6 + 3 unequal charges on the sphere S² with the Gaussian core exp(−3r²)

9 classical particles lie on the unit sphere in ℝ³: 6 of kind A with charge q = 1 and 3 of kind B with charge q = 4. A pair at chord distance r has the energy qq′ times exp(−3r²). Enclose the lowest total energy E₀.

Bounds are rounded outwards (lower ones down, upper ones up). Unless stated otherwise, gaps come from the printed bounds.

With t = x·y = 1 − r²/2, two unit charges have f(t) = exp(6t − 6). The zonal polynomials of S² are P₁ = t, P₂ = (3t² − 1)/2, P₃ = (5t³ − 3t)/2, P₄ = (35t⁴ − 30t² + 3)/8, … By the addition theorem, Σ_ij z_i z_j P_k(t_ij) ≥ 0 for any weights z.

First take z = q. Then any h = Σ c_k P_k ≤ f with c₁, c₂, … ≥ 0 gives E₀ ≥ [324c₀ − 54h(1)]/2, as Σq = 18 and Σq² = 54. That is the Delsarte–Yudin problem for M = 6 equal particles. If their low multipoles vanished, a particle's partners would have Σ t^j = M⟨t^j⟩ − 1, with the uniform average ⟨t^j⟩, that is −1, 1, −1, … The best h of degree m touches f at the nodes t of their Gauss or Radau rule, with weights w, and proves 27 Σ w f. The table uses the unrounded t and w.
m | t (w) | f(t) | lower bound
1 | −1/5 (5) | 0.0007466 | 0.100
2 | −1 (1), 0 (4) | 6.144×10⁻⁶, 0.002479 | 0.267

A single h touches f at the same t for all pairs, whatever their charges. Instead give pairs of the kinds a and b their own h_ab = c_ab + Σ G_k[a, b] P_k ≤ f. If the matrices G_k are positive semidefinite, each multipole term T_k = ½ Σ_ij q_i q_j G_k[a_i, a_j] P_k(t_ij) is nonnegative, and E is a constant plus Σ_pairs qq′(f − h_ab) + Σ T_k. A certificate of degree 3, checked in interval arithmetic, is
h_AA = 0.035247 + 0.09686 P₁ + 0.09327 P₂ + 0.05289 P₃
h_AB = 0.01927 + 0.04345 P₁ + 0.03592 P₂ + 0.01404 P₃
h_BB = 0.009388 + 0.0195 P₁ + 0.01384 P₂ + 0.00373 P₃
The G_k pass an exact positivity test, with determinants 8.7×10⁻⁷, 6.1×10⁻⁷, 1.6×10⁻⁷. The constant is qq′c_ab for each pair, less ½q² Σ_k G_k[a, a] for each particle:
E₀ ≥ 15 × 0.035247 + 72 × 0.01927 + 48 × 0.009388 − 3 × 0.24302 − 24 × 0.03707 = 0.748029.

Semidefinite programs give the best certificates. The middle columns are the dual optimum's nearest shell with at least 0.05 partners, as t (partners), and are uncertified.
degree | A around A | A around B | B around B | lower bound | seconds
1 | −0.028 (5) | −0.149 (6) | −0.27 (2) | 0.128 | 0.04
2 | 0.271 (4.3) | 0.093 (4.06) | −0.081 (2) | 0.446 | 0.07
3 | 0.453 (2.84) | 0.191 (3.67) | −0.023 (1.59) | 0.7486 | 0.09
4 | 0.447 (3.01) | 0.212 (3.12) | 0.001 (1.88) | 0.7720 | 0.1
7 | 0.439 (3.19) | 0.218 (2.8) | 0.028 (2) | 0.7812 | 0.2
14 | 0.44 (3.13) | 0.218 (2.9) | 0.029 (1.92) | 0.7816 | 0.5

The best of 800 numerical descents (point group C3v) has its nearest pairs in these ranges (up to four in a row).
pairs | t (partners) | energy of all such pairs
A around A | 0.49 (2), 0.38 (1), −0.42 to −0.45 (2) | 0.35361
A around B | 0.26 (2), 0.07 (1), −0.71 (2), −0.92 (1) | 0.33213
B around B | 0.01 (2) | 0.12699
So 0.7816 ≤ E₀ ≤ 0.8128. Relative to the upper bound, the gap is 67% with a single h of degree 2, and with matrices 84% at degree 1, 45% at 2, 7.9% at 3, 5.0% at 4, 3.9% at 7 and 3.8% at 14.

From unrounded values, the last gap comes from f − h on AB pairs (42%), T₃ (20%), f − h on AA pairs (15%), T₄ (14%) and other terms, each no larger (9% in all). In the degree-14 certificate, the top eigenvectors of G₁, G₂, …, times the charges, weight a B 1.72, 1.43, 0.91, 0.1, −1.55 times as much as an A, against the charge ratio 4.